Testing ten moments of five fermion modes

The c are fermion operators, and n = c†c. Does any state have these means?
  (a) ⟨n₁n₂⟩ = 0.3, ⟨n₁n₄⟩ = 0.25, ⟨n₃n₅⟩ = 0.4, ⟨n₄n₅⟩ = 0.3, ⟨n₁c†₂c₄⟩ = 0.05, ⟨n₄c†₁c₅⟩ = −0.1, ⟨n₅c†₃c₄⟩ = −0.1, ⟨c†₁c†₂c₅c₃⟩ = 0.2, ⟨c†₁c†₂c₅c₄⟩ = 0.1, ⟨c†₁c†₄c₅c₃⟩ = −0.2
  (b) ⟨n₁n₂⟩ = 0.04, ⟨n₁n₄⟩ = 0.04, ⟨n₃n₅⟩ = 0.04, ⟨n₄n₅⟩ = 0.04, ⟨n₁c†₂c₄⟩ = −0.04, ⟨n₄c†₁c₅⟩ = −0.04, ⟨n₅c†₃c₄⟩ = −0.04, ⟨c†₁c†₂c₅c₃⟩ = 0.04, ⟨c†₁c†₂c₅c₄⟩ = −0.04, ⟨c†₁c†₄c₅c₃⟩ = −0.04
  (c) ⟨n₁n₂⟩ = 0.2, ⟨n₁n₄⟩ = 0.5, ⟨n₃n₅⟩ = 0.25, ⟨n₄n₅⟩ = 0.4, ⟨n₁c†₂c₄⟩ = −0.1, ⟨n₄c†₁c₅⟩ = −0.25, ⟨n₅c†₃c₄⟩ = 0, ⟨c†₁c†₂c₅c₃⟩ = 0.2, ⟨c†₁c†₂c₅c₄⟩ = −0.1, ⟨c†₁c†₄c₅c₃⟩ = 0.2
  (d) ⟨n₁n₂⟩ = 0.6, ⟨n₁n₄⟩ = 0.5, ⟨n₃n₅⟩ = 0.2, ⟨n₄n₅⟩ = 0.3, ⟨n₁c†₂c₄⟩ = 0.1, ⟨n₄c†₁c₅⟩ = 0.2, ⟨n₅c†₃c₄⟩ = 0.1, ⟨c†₁c†₂c₅c₃⟩ = 0.2, ⟨c†₁c†₂c₅c₄⟩ = −0.1, ⟨c†₁c†₄c₅c₃⟩ = 0

(a) For A = x₁·c₂c₁ + x₂·c₄c₁ + x₃·c₅c₃ + x₄·c₅c₄ with real x, every state has ⟨A†A⟩ = xᵀMx ≥ 0 (the D condition). Here Mᵢⱼ is the real part of ⟨Oᵢ†Oⱼ⟩, for the operators O in A. The given means are real, so the adjoint of each operator has the same mean:
  M₁₁ = ⟨n₁n₂⟩; M₁₂ = ⟨n₁c†₂c₄⟩; M₁₃ = ⟨c†₁c†₂c₅c₃⟩; M₁₄ = ⟨c†₁c†₂c₅c₄⟩
  M₂₂ = ⟨n₁n₄⟩; M₂₃ = ⟨c†₁c†₄c₅c₃⟩; M₂₄ = −⟨n₄c†₁c₅⟩
  M₃₃ = ⟨n₃n₅⟩; M₃₄ = ⟨n₅c†₃c₄⟩
  M₄₄ = ⟨n₄n₅⟩
With the given numbers, M = [[0.3, 0.05, 0.2, 0.1], [0.05, 0.25, −0.2, 0.1], [0.2, −0.2, 0.4, −0.1], [0.1, 0.1, −0.1, 0.3]]. No principal 2 × 2 minor is negative. Completing squares,
  20xᵀMx = (2/3)(x₁ + x₂ − x₃ + 3x₄)² + (2/33)(7x₁ − 5x₂ + 11x₃)² + (1/286)(26x₁ + 27x₂)² + (7/26)x₂².

No square has a negative coefficient, which proves nothing by itself. But the means are those of −|11100⟩ + 2|11010⟩ − |11001⟩ − |10011⟩ − 2|01110⟩ + 2|01101⟩ − |01011⟩ − 2|00111⟩ (created in the order of the modes), of squared norm 20.

(b) With the given numbers, M = [[0.04, −0.04, 0.04, −0.04], [−0.04, 0.04, −0.04, 0.04], [0.04, −0.04, 0.04, −0.04], [−0.04, 0.04, −0.04, 0.04]]. Completing squares,
  25xᵀMx = (x₁ − x₂ + x₃ − x₄)².

The means pass, and are those of |11000⟩ − |10100⟩ − |10010⟩ + |01100⟩ + 3|01010⟩ + |01001⟩ + 3|00110⟩ + |00101⟩ − |00011⟩, of squared norm 25.

(c) With the given numbers, M = [[0.2, −0.1, 0.2, −0.1], [−0.1, 0.5, 0.2, 0.25], [0.2, 0.2, 0.25, 0], [−0.1, 0.25, 0, 0.4]]. Completing squares,
  20xᵀMx = (1/5)(4x₁ + 4x₂ + 5x₃)² + (1/5)(2x₁ − 13x₂ − 5x₄)² + (1/3)(−8x₂ + 3x₄)² − (145/3)x₂².

The squared forms are independent, so a negative coefficient makes xᵀMx negative for some x, and no state has these means. For example, A = c₂c₁ + c₄c₁ − c₅c₃ demands ⟨n₁n₂⟩ + ⟨n₁n₄⟩ + ⟨n₃n₅⟩ + 2⟨n₁c†₂c₄⟩ − 2⟨c†₁c†₂c₅c₃⟩ − 2⟨c†₁c†₄c₅c₃⟩ ≥ 0, but 0.2 + 0.5 + 0.25 + 2·(−0.1) − 2·0.2 − 2·0.2 = −0.05.

(d) With the given numbers, M = [[0.6, 0.1, 0.2, −0.1], [0.1, 0.5, 0, −0.2], [0.2, 0, 0.2, 0.1], [−0.1, −0.2, 0.1, 0.3]]. Completing squares,
  10xᵀMx = (1/2)(2x₁ + 2x₃ + x₄)² + (1/4)(4x₁ + x₂ − 2x₄)² + (3/2)(−x₂ + x₄)² + (13/4)x₂².

The means pass, and are those of |11100⟩ + 2|11010⟩ + |11001⟩ + |10101⟩ + |10011⟩ + |01011⟩ − |00111⟩, of squared norm 10.